The saturation field of the Hubbard model on a chain with 8-rings and five sites per cell

Spin-½ electrons move on an infinite one-dimensional lattice with sites A, B, C, D and E in each cell. Each cell's bonds, with the far end's cell offset in brackets, are of four types:
  α: A–E, B–D
  β: B–C, C–E
  γ: A–D(1)
  δ: B–E(1)
Coordination numbers are 2 for A, C and D, and 3 for B and E.

  H = −Σ_bonds t T_ij + Σ_sites (U/2) q_i²,

with T_ij = Σ_σ (c†_iσ c_jσ + h.c.) and q_i = n_i − 1. Here t = 1 and U = 4. There is n = 1 electron per site. A field adds −ω times the total Sᶻ. What is the least ω = ω_c at which the state with all spins up is a ground state?

Bounds are rounded outwards (lower ones down, upper ones up), and Lanczos's values of Δ up. Percentages come from the printed bounds.

A lower bound on ω_c. The polarized state cannot hop, and is an eigenstate of H with energy 0 per site. If one flipped spin changes H by Δ, a dilute gas of them wins for ω < −Δ. Apply −S⁻_A + 2 S⁻_B − S⁻_C − S⁻_D + 2 S⁻_E, summed over the cells R with phase exp(ikR) at k = π. Lanczos's recursion from this state has the diagonal elements 0, 4, 7788/1957, ≈3.9639, ≈3.9536 and squared couplings 112/11, 1957/308, ≈5.8762, ≈8.0028. Numbers marked ≈ are rounded from exact fractions, which the later steps use. Two vectors give Δ = 2 − √(4 + 112/11) ≤ −1.7658, and further ones −2.0418, −2.0977 and −2.1167.
A larger basis has every configuration, up to translation, that H reaches in a few steps from a flip within one site. With 145 of them, the lowest Δ is about −1.940 at k = 0, −1.933 at π/6, −1.935 at π/3, −1.985 at π/2, −2.054 at 2π/3, −2.106 at 5π/6 and −2.124 at π. At k = π the proved bounds are:
steps | configurations | ω_c is at least
1 | 17 | 1.7722
2 | 35 | 2.0466
3 | 61 | 2.1009
4 | 89 | 2.1195
6 | 145 | 2.1239
9 | 219 | 2.1241
Going on to 295 configurations adds nothing at this precision.
The flip can also fall apart. A hole at k = π changes H by at most −0.4811, and a distant down electron at k = 0 by at most −0.4811, so ω_c ≥ 0.9622, which is no better.

An upper bound. Spread the terms of one cell of H − ωSᶻ over equivalent places in a cluster operator h, or in several (I, II, …). The whole is then a positive sum of symmetric copies of these, so if all spins up is lowest in each, it is an exact ground state. The table has the least ω for which this was proved, with each type of term's total shared equally and with the shares optimized. In equal sharing, each of several clusters counts once for every symmetric copy that it has per cell. The equivalent sites are A ~ D and B ~ E. Sites are named by position, so B1 is site B of cell 1.
row | sites | bonds | equal weights | optimized | excess over 2.1241 | seconds
(a) | B0 C0; A0 D1; A0 E0; B0 E1 | 1β; 1γ; 1α; 1δ | 4.325 | 3.292 | 55% | 0.2
(b) | A0 C0 E0; B0 C0 E1; A0 E0 D1 | 1α 1β; 1β 1δ; 1α 1γ | 3.641 | 2.834 | 33% | 0.4
(c) | A0 E0 D1; B0 C0 E1 | 1α 1γ; 1β 1δ | 3.832 | 2.834 | 33% | 0.2
(d) | A0 C0 E0 D1; B0 C0 E0 E1 | 1α 1β 1γ; 2β 1δ | 4.542 | 2.632 | 24% | 0.3
(e) | B0 C0 D0 E1; A0 E0 B1 D1 | 1α 1β 1δ; 2α 1γ | 4.210 | 2.599 | 22% | 0.3
(f) | A0 B1 C1 D1 E2 | 1α 1β 1γ 1δ | 3.968 | 2.525 | 19% | 0.2
(g) | A0 B0 C0 E0 D1 E1 | 1α 2β 1γ 1δ | 3.863 | 2.571 | 21% | 0.7
(h) | A0 B1 C1 D1 E1 E2 | 1α 2β 1γ 1δ | 4.358 | 2.362 | 11% | 0.6
(i) | A0 B0 C0 D0 E0 D1 E1 | 2α 2β 1γ 1δ | 2.950 | 2.453 | 15% | 3
(j) | A0 E0 B1 C1 D1 E1 E2 | 2α 2β 1γ 1δ | 3.756 | 2.319 | 9.2% | 3

Row (a), with sites numbered from 1 as listed, has bonds β 12 in I, γ 12 in II, α 12 in III and δ 12 in IV. At ω = 3.3, take
  h on I = −2 T_12 + 1.333 q_1² + 2 q_2² − 2.2 Sᶻ_1 − 3.3 Sᶻ_2.
  h on II = −T_12 + 0.785(q_1² + q_2²)/2 − 3.3(Sᶻ_1 + Sᶻ_2)/2.
  h on III = −2 T_12 + 3.215 q_1² + 0.118 q_2² − 3.3 Sᶻ_1 − 2.2 Sᶻ_2.
  h on IV = −T_12 + 2.549(q_1² + q_2²)/2 − 2.2(Sᶻ_1 + Sᶻ_2)/2.
All spins up has −2.75, −1.65, −2.75 and −1.1. With Sᶻ lower by ½, 1, 3/2, … the lowest levels exceed that by about 0.95, 0.007, 3.79, 5.50 on I; 0.22, 0.004, 1.87, 3.30 on II; 0.34, 0.007, 3.42, 5.50 on III; 0.82, 0.003, 1.92, 2.20 on IV. So ω_c ≤ 3.3. The table's 3.292 has a separate certificate, not shown, with less rounded coefficients.

Row (b) has bonds α 13, β 23 in I, β 12, δ 13 in II and α 12, γ 13 in III. At ω = 2.84, take
  h on I = −0.004 Sᶻ_1 − 0.003 Sᶻ_3 − 0.003 Sᶻ_2.
  h on II = −2 T_12 − T_13 + 3.747 q_1² − 0.268 q_3² + 2 q_2² − 2.729 Sᶻ_1 − 1.047 Sᶻ_3 − 2.837 Sᶻ_2.
  h on III = −2 T_12 − T_13 + 3.759 q_1² + 0.241 q_3² + 0.521 q_2² − 4.577 Sᶻ_1 − 1.099 Sᶻ_3 − 1.901 Sᶻ_2.
All spins up has −0.005, −3.3065 and −3.7885. The levels exceed that by about 0.002, 0.003, 0.005, 0.006, 0.008, 0.01 on I; 0.002, 0.004, 0.69, 1.51, 5.24, 6.61 on II; 0.33, 0.004, 0.77, 1.16, 5.68, 7.58 on III. So ω_c ≤ 2.84. The table's 2.834 has a separate certificate.

Row (f) has bonds α 24, β 23, γ 14, δ 25. At ω = 2.53, take
  h = −2 T_24 − 2 T_23 − T_14 − T_25 + 0.202 q_1² + 3.798 q_4² + 3.903 q_2² + 0.097 q_5² + 2 q_3² − 0.939 Sᶻ_1 − 4.121 Sᶻ_4 − 4.052 Sᶻ_2 − 1.008 Sᶻ_5 − 2.53 Sᶻ_3.
All spins up has −6.325. The levels exceed that by about 0.27, 0.005, 0.44, 0.59, 1.49, 1.95, 4.83, 5.72, 10.85, 12.65. So ω_c ≤ 2.53. The table's 2.525 has a separate certificate.

Row (h) has bonds α 24, β 23 35, γ 14, δ 26. At ω = 2.37, take
  h = −2 T_24 − 1.467 T_23 − 0.533 T_35 − T_14 − T_26 + 0.285 q_1² + 3.715 q_4² + 3.579 q_2² − 0.098 q_5² + 0.519 q_6² + 2 q_3² − 0.921 Sᶻ_1 − 3.819 Sᶻ_4 − 3.377 Sᶻ_2 − 0.426 Sᶻ_5 − 0.937 Sᶻ_6 − 2.37 Sᶻ_3.
All spins up has −5.925. The levels exceed that by about 0.003, 0.007, 0.09, 0.28, 0.64, 0.84, 2.00, 2.51, 4.96, 5.75, 10.40, 11.85. So ω_c ≤ 2.37. The table's 2.362 has a separate certificate.

Row (j) is best, and equal weights reach only 2.95. Result: 2.1241 ≤ ω_c ≤ 2.319. So no larger complex can lie more than 0.1949 per flip below the best of the trial states. The upper bound comes from row (j), by a separate certificate that is not shown.